Error bounds on the double occupancy of C4 in oxazole

Oxazole, C₃H₃NO, is the planar ring O–CH–N–CH–CH, numbered 1 to 5 in that order. The ring atoms lie on a circle in the yz plane, with z pointing from its centre to O1 and numbers increasing from +z towards +y, and outside bonds are radial. It has O1–C2 = 1.35, C2–N3 = 1.30, N3–C4 = 1.37, C4–C5 = 1.38, C5–O1 = 1.34 and C–H = 1.09 Å. Ĥ is the Coulomb Hamiltonian of 6 π electrons (30 more are frozen) in 5 orbitals: π₁² π₂² π₃² of Hartree–Fock (RHF) in cc-pVDZ, and the 2 virtual π combinations closest to the STO-3G space. Its rounded integrals define a finite-basis problem, not the continuum one. Energies are in mEh, with totals counted from E(RHF) = −244.641 Eh. The Fock levels are π₁ −662 (57% on O1), π₂ −447 (46% on N3), π₃ −337 (40% on C5), π₄ 235 (37% on C2) and π₅ 328 (39% on C4). Percentages are uncertified weights of orbitals on atoms and, below, of vectors in excitations i → a of the RHF determinant (only the largest are listed).

ψ is the lowest of 50 ¹A′ states (in Cs), and A is the double occupancy of C4, n↑n↓ in its atomic π orbital. Operators are projected on these states. Atomic orbitals are the valence STO-3G functions, projected on the active orbitals and Löwdin-orthogonalized. Enclose ⟨A⟩ in ψ from the means E, a and standard deviations σ, Δ of Ĥ, A in trial states φ: the normalized Møller–Plesset wavefunctions through a given order. A sharp floor under the second level may be used. Bounds are rounded outwards. Widths are taken from the printed bounds; other table entries, intermediate steps and diagnostics use unrounded values.

As an exception, ratios quoted in the text come from the printed numbers. Bounds on sin θ are rounded up, and the worst-case cos θ down.

On the ¹A′ states, verified factorizations give A₋ = 0 ≤ A ≤ A₊ = 1. The determinant's Δ² = 0.450² is 29% π₃ → π₅, 22% π₂ → π₅ and 8.3% π₂ π₃ → π₅², and its σ² = 212² is 19% π₂ π₃ → π₄ π₅, 14% π₃² → π₄² and 14% π₃² → π₅². The second ¹A′ level (30% π₃ → π₅), rounded down, is β = 271. A verified Cholesky factorization of Ĥ − β plus a rank-one term proves that only ψ lies below it (this step needs the whole matrix, and is not timed below).

Write ψ = φ cos θ + χ sin θ, with χ ⊥ φ. Any admixture of levels above β adds to the spread of φ's energy, so (Temple, Eckart) tan θ ≤ σ/(β − E), which for order 1 is 87.11/(271 + 43.1): at worst, sin θ = 0.2673 and cos θ = 0.9636. If B ⪰ 0 has mean b in φ, Cauchy–Schwarz gives ⟨B⟩ ≥ ⟨ψ|B|φ⟩²/b ≥ (b cos θ − Δ sin θ)²/b for a positive bracket (Weinhold). Here a = 0.244 and Δ = 0.4293. For B = A the bracket is 0.244×0.9636 − 0.4293×0.2673 = 0.120, so ⟨A⟩ ≥ 0.120²/0.244 ≈ 0.05. For B = 1 − A the bracket is 0.756×0.9636 − 0.4293×0.2673 = 0.614, so ⟨A⟩ ≤ 1 − 0.614²/0.756 ≈ 0.51.

The same steps for each trial state, with the milliseconds taken to find it, give:
φ | dimension | ms | E | σ | a | Δ | sin θ ≤ | lower | upper
RHF | 1 | <0.1 | 0.0 | 212 | 0.281 | 0.450 | 0.617 | A₋ | 0.89
order 1 | 28 | <0.1 | −43.1 | 87.1 | 0.244 | 0.429 | 0.268 | 0.05 | 0.51
order 2 | 50 | 0.1 | −50.7 | 41.3 | 0.228 | 0.419 | 0.128 | 0.13 | 0.35
order 3 | 50 | 0.2 | −52.4 | 20.4 | 0.220 | 0.414 | 0.0631 | 0.17 | 0.28
order 4 | 50 | 0.2 | −52.8 | 10.2 | 0.216 | 0.412 | 0.0314 | 0.191 | 0.243
order 6 | 50 | 0.3 | −52.9 | 2.40 | 0.213 | 0.410 | 0.00741 | 0.207 | 0.220
order 8 | 50 | 0.4 | −52.9 | 0.503 | 0.2127 | 0.409 | 0.00156 | 0.2114 | 0.2140

The RHF value, 0.28127, is first excluded by order 3, and order 8 proves that correlation in this space lowers ⟨A⟩ by 0.0672 to 0.0699. The width at order 8 is 3.8% of 0.0688, the distance from RHF's 0.2813 to the uncertified true 0.2125.

Diagonalization (uncertified) gives E₀ = −52.91 and ⟨A⟩ = 0.21252, and locates the slack. For some of the trial states, the table compares the bound on sin θ that an exact E₀ would allow with the true value, and then shows what the error χ is made of and how much it changes ⟨A⟩:
φ | E − E₀ | Eckart's √((E − E₀)/(β − E₀)) | true sin θ | χ | unsigned cosine of χ and (A − a)φ | linear term, sin 2θ ⟨χ, Aφ⟩ | ⟨A⟩ − a
order 1 | 9.8 | 0.18 | 0.12 | 88% doubles | 0.30 | −0.030 | −0.031
order 2 | 2.2 | 0.083 | 0.056 | 79% doubles | 0.32 | −0.015 | −0.015
order 3 | 0.51 | 0.040 | 0.027 | 71% doubles | 0.34 | −0.0076 | −0.0077
order 4 | 0.12 | 0.020 | 0.013 | 64% doubles | 0.35 | −0.0038 | −0.0038
order 6 | 0.0062 | 0.0044 | 0.0030 | 54% doubles | 0.36 | −0.00087 | −0.00087

At order 2, the bound on sin θ is 2.3 times the truth: it allows for an error only 324 above E₀, while the root-mean-square excitation is 742.

With order 8's sin θ ≤ 0.00156, the same quantity at some other places is bounded too:
place | range | RHF | a | Δ | lower | upper
O1 | [0, 1] | 0.7223 | 0.7102 | 0.454 | 0.7087 | 0.7116
C2 | [0, 1] | 0.2481 | 0.1877 | 0.390 | 0.1865 | 0.1890
N3 | [0, 1] | 0.3425 | 0.2609 | 0.439 | 0.2595 | 0.2623
C5 | [0, 1] | 0.2878 | 0.2177 | 0.413 | 0.2164 | 0.2191

This proves the order C2 < C4 < C5 < N3 < O1.